H, 5.4 bohr off the centre of a cavity of radius 6, m = 1: bounding the mean distance from A from both sides by a moment bootstrap

An electron moves at distance a from a nucleus A of charge 1, fixed on the z axis at z = −2.7. Its distance from the point B on that axis at z = 2.7 is b, and a hard wall confines it to b ≤ 6. E is the lowest level with angular momentum 1 about the z axis. In atomic units
  H = −∇²/2 + V, with V = −1/a.
Take it as known from a trial state that E ≤ 0.096512. The trial state's other means are not bounds, however. The task is to bound the mean distance from A in the exact state, without a basis set.

The configurations are |a − b| ≤ 5.4 ≤ a + b with b ≤ 6. Let c = (a² + b² − 29.16)/(2ab), the cosine of the angle between the directions to A and B. The lowest state is unique and has no nodes beyond those that its symmetry forces, so it is χ times a function of a and b, where χ = x + iy. As ∇²χ = 0, ∇²(χf) = χΔf, where Δf = ∇²f + 2∇χ·∇f/χ. Then
  |∇a|² = 1, |∇b|² = 1, ∇a·∇b = c, Δa = 4/a, Δb = 4/b.
The quantity to bound is the mean of O = a. In the trial state, which comes from a large variational calculation, this mean is about 5.41 (computed).

Let ψ be the lowest state, ⟨X⟩ the mean of X with weight |ψ|², and g = ∇ ln(ψ/χ). For any function f, ⟨f(H − E)⟩ = 0, which after integrating by parts reads
  ⟨f|g|²/2 + f(V − E) − Δf/4⟩ = 0.
For any vector field Y, integrating by parts gives
  ⟨Y·g + div Y/2⟩ = 0,
where div includes the weight |χ|², so that div(h∇v) = ∇h·∇v + hΔv. Here Y and ∇f must stay bounded near the charges, have no jumps, and grow at most like a power, so that no boundary term is left. The bootstrap keeps a few of these identities, forgets that they come from a wave function, and allows any probability distribution of the configuration and of g that satisfies them. The bound is the most extreme mean of any allowed distribution. An identity that this distribution already satisfies can't improve it alone. One that it violates may not either, if other distributions tie with it. To prove a bound, add the identities with multipliers, so that f and Y become sums. Completing the square in g gives
  ⟨f(V − E) − Δf/4 + div Y/2 − |Y|²/(2f)⟩ ≤ 0, provided that f ≥ 0.
As f ≥ 0, this stays true with E raised to 0.096512. Call the function in these brackets U. Then if O + U ≥ C everywhere, ⟨O⟩ ≥ C, and if O − U ≤ C everywhere, ⟨O⟩ ≤ C. “Proved” means that this was verified rigorously for all configurations by Bernstein subdivision. Proved bounds are rounded outwards. Limits are for ε → 0⁺, and a vanishing probability can still add to a mean that is large there. The distributions are rounded, so they meet even the kept identities only to within about 3% of their terms.

Each round scans a list of 26 simple identities (27 for the upper bound) for single additions, taking each f with its matching Y. It also looks for groups, by adding all the identities up to some degree and, if they gain, dropping the least useful in turn. It sets aside additions that gain too little, are numerically doubtful, or would bring more than 6 new identities or 14 in all. Of the rest it keeps the one with the largest estimate of ln(old gap/new gap)/(n + 1), even if another has a better bound. Here n is the number of identities added, and the gap is to the trial state's mean of O. Any other additions shown are picked afterwards, and only if their bounds are worse and don't nearly tie.

First the lower bound. Start with (1), (2) and (3):
  (1) f = 1: ⟨|g|²⟩/2 − ⟨1/a⟩ − E = 0.
  (2) Y = ∇a: ⟨∇a·g⟩ + 2⟨1/a⟩ = 0.
  (3) Y = ∇b: ⟨∇b·g⟩ + 2⟨1/b⟩ = 0.
With f = 3 and Y = 3∇a, ⟨O⟩ ≥ 1.6 is proved.

Round 1. Some of the candidate identities:
  (4) Y = b∇b: ⟨b∇b·g⟩ + 5/2 = 0.
  (5) f = b: ⟨b|g|²⟩/2 − ⟨1/b⟩ − ⟨b/a⟩ − E⟨b⟩ = 0.
  (6) f = b²: ⟨b²|g|²⟩/2 − 5/2 − ⟨b²/a⟩ − E⟨b²⟩ = 0.
  (7) Y = b²∇b: ⟨b²∇b·g⟩ + 3⟨b⟩ = 0.
  (8) f = b³: ⟨b³|g|²⟩/2 − 9⟨b⟩/2 − ⟨b³/a⟩ − E⟨b³⟩ = 0.
  (9) Y = b³∇b: ⟨b³∇b·g⟩ + 7⟨b²⟩/2 = 0.
  (10) Y = a∇a: ⟨a∇a·g⟩ + 5/2 = 0.
  (11) Y = b∇a: ⟨b∇a·g⟩ + 2⟨b/a⟩ + ⟨c⟩/2 = 0.
  (12) f = a: ⟨a|g|²⟩/2 − ⟨1/a⟩ − 1 − E⟨a⟩ = 0.
  (13) Y = a∇b: ⟨a∇b·g⟩ + 2⟨a/b⟩ + ⟨c⟩/2 = 0.
Adding identities to those kept so far would give (computed):
  (4): no gain (meaning under about 1% of what is left to gain)
  (5), (6), (7), (8) and (9): ⟨O⟩ ≥ 2.9
  (10): ⟨O⟩ ≥ 1.9
  (11): no gain
  (10), (12) and (13): ⟨O⟩ ≥ 2.0
Keep (5), (6), (7), (8) and (9). Leaving one of them out would give, for example (computed):
  (5), (6), (7) and (8) alone: ⟨O⟩ ≥ 2.7
  (5), (6), (7) and (9) alone: ⟨O⟩ ≥ 2.1
With f = 62 − 45.4b + 12b² − b³ and Y = 6∇a + (−2.7 + 0.8b² − 0.1b³)∇b, ⟨O⟩ ≥ 2.8 is proved.
One more round was tried, but did not end in a better proved bound.

Now the upper bound. Start with (1), (2) and (3).
These alone give nothing beyond the range of O itself (computed).

Round 1. Adding identities to those kept so far would give (computed):
  (5) and (10): ⟨O⟩ ≤ 9.8
  (4), (5) and (11): ⟨O⟩ ≤ 10.7
Keep (5) and (10). Leaving one of them out would give, for example (computed):
  (10) alone: ⟨O⟩ ≤ 11.2
  (5) alone: ⟨O⟩ ≤ 10.8
With f = 57 − 9b and Y = (4.2 − 0.8a)∇a + 6∇b, ⟨O⟩ ≤ 10 is proved.

Round 2. Some of the candidate identities:
  (14) Y = a²b∇a: ⟨a²b∇a·g⟩ + 3⟨ab⟩ + ⟨a²c⟩/2 = 0.
  (15) Y = a²∇a: ⟨a²∇a·g⟩ + 3⟨a⟩ = 0.
Adding identities to those kept so far would give (computed):
  (11): ⟨O⟩ ≤ 9.7
  (14): ⟨O⟩ ≤ 9.0
  (15): ⟨O⟩ ≤ 9.3
  (4): ⟨O⟩ ≤ 9.7
  (13): no gain
Keep (14). With f = 47 − 7b and Y = (7 − 2.3a + 0.02a²b)∇a + 7∇b, ⟨O⟩ ≤ 9.2 is proved.

Round 3. Some of the candidate identities:
  (16) f = ab: ⟨ab|g|²⟩/2 − ⟨a/b⟩ − ⟨b/a⟩ − ⟨b⟩ − ⟨c⟩/2 − E⟨ab⟩ = 0.
  (17) Y = ab∇a: ⟨ab∇a·g⟩ + 5⟨b⟩/2 + ⟨ac⟩/2 = 0.
  (18) Y = ab∇b: ⟨ab∇b·g⟩ + 5⟨a⟩/2 + ⟨bc⟩/2 = 0.
Adding identities to those kept so far would give (computed):
  (6): ⟨O⟩ ≤ 8.4
  (13): no gain
  (16), (17) and (18): ⟨O⟩ ≤ 8.9
  (4): no gain
  (12) and (13): no gain
Keep (6). With f = 0.3 + 13b − 2b² and Y = (6.2 − 2a + 0.016a²b)∇a + 9.5∇b, ⟨O⟩ ≤ 8.5 is proved.
One more round was tried, but did not end in a better proved bound.

Together, 2.8 ≤ ⟨O⟩ ≤ 8.5.